Bose–Hubbard model on the body-centred tetragonal lattice at filling 1

Each site of the infinite body-centred tetragonal lattice (square layers, each site above the centre of a square) holds any number of bosons, n = b†b. A site has 4 in-plane bonds and 8 interlayer bonds.
H = −Σ_in-plane K_ij − ¼ Σ_interlayer K_ij + Σ u_i, with K_ij = b_i†b_j + h.c. and u = 4n(n − 1).
Bound e, the lowest energy per site at mean density ⟨n⟩ = 1.

Bounds and percentage ranges are rounded outwards (lower ends down, upper ends up). Gaps and other percentages come from the printed numbers.

Anderson's bound writes H as a sum of overlapping cluster Hamiltonians h, each at least its lowest level. Single bonds need no chemical potential here. Each h conserves N = Σ n, so small N can be diagonalized (levels at or near the minimum are rounded down, to certified floors). For the tail of large N, h is bounded by a sum of one-site floors, since ±K_ij ≤ n_i + n_j.
An in-plane bond has h = −K₁₂ + (1/6)(u₁ + u₂). On |1, 1⟩, |2, 0⟩ (symmetrized) it is [0, −2; −2, 4/3]. For N = 0…3 the lowest levels are 0, −1, −1.4416, −1.239. For whole n the floor is (2/3)n² − (5/3)n ≥ 0.6n − 28/15 on each end, so h ≥ 0.6N − 56/15, which is at least −1.3334 from N = 4 on.
An interlayer bond has 1/4 times the h of an in-plane bond.
So e ≥ 2 × (−1.4416) + 4 × (−0.3604) ≥ −4.325.

Trial states bound e from above. The best Gutzwiller product of one-site states that was found has probabilities P(0), P(1), … ≈ 0.239, 0.545, 0.195, 0.020, 0.001, <0.001, … with |⟨b⟩| = 0.94. From its unrounded amplitudes, on-site energy 2.095 and hopping −5.3 give e ≤ −3.205. Products of clusters of 2 sites, holding 1/4 of the in-plane bonds, give −3.215. Those of 3 sites, holding 1/3 of the in-plane bonds, give −3.219. Those of 4 sites, holding 1/2 of the in-plane bonds, give −3.226.

In the table, a cluster's bonds first have equal weights within a class, each with its share of its ends. Then each u, n and bond gets its own weight. The chemical potential is optimized for every entry. Sectors up to the listed N are certified one by one, on symmetric states, which hold the lowest level by Perron–Frobenius. A 4-clique is four mutually bonded sites. An asterisk means that the tail's floor is reached, so a higher N could do better. Gaps from the reweighted bounds to −3.226 are relative to T = 5.30, the size of the hopping energy in the cluster product.
clusters | sites | N ≤ | states in the largest sector | e ≥ (equal) | e ≥ (reweighted) | gap | seconds
bonds | 2, 2 | 24 | 13 | −4.325 | −4.325 | 21% | 0.2
triangles | 3 | 8 | 25 | −3.933 | −3.909* | 13% | 0.2
4-cliques | 4 | 8 | 29 | −3.770 | −3.770 | 10% | 0.04

At the optimum the 4-site cluster has N = 4, and P(n) ≈ 0.204, 0.602, 0.184, 0.010, <0.001, …, against 0.237, 0.547, 0.195, 0.020, 0.001, <0.001, … in the cluster product. Thus −3.770 ≤ e ≤ −3.226, and the Gutzwiller bound is too high by 0.39% to 11% of T.

With the hopping scaled by s, using reweighted 4-cliques:
s | e ≥ | Gutzwiller e ≤ | its largest |⟨b⟩|
1/4 | −0.311 | −0.008 | 0.37
1/2 | −1.215 | −0.759 | 0.83
3/4 | −2.433 | −1.917 | 0.91
5/4 | −5.161 | −4.555 | 0.96
3/2 | −6.582 | −5.943 | 0.97
2 | −9.473 | −8.782 | 0.98
As e is concave in s, the true hopping energy at s = 1 is at least (−9.473 + 3.226)/1 = −6.247 and at most (−3.226 + 1.215)/0.5 = −4.022.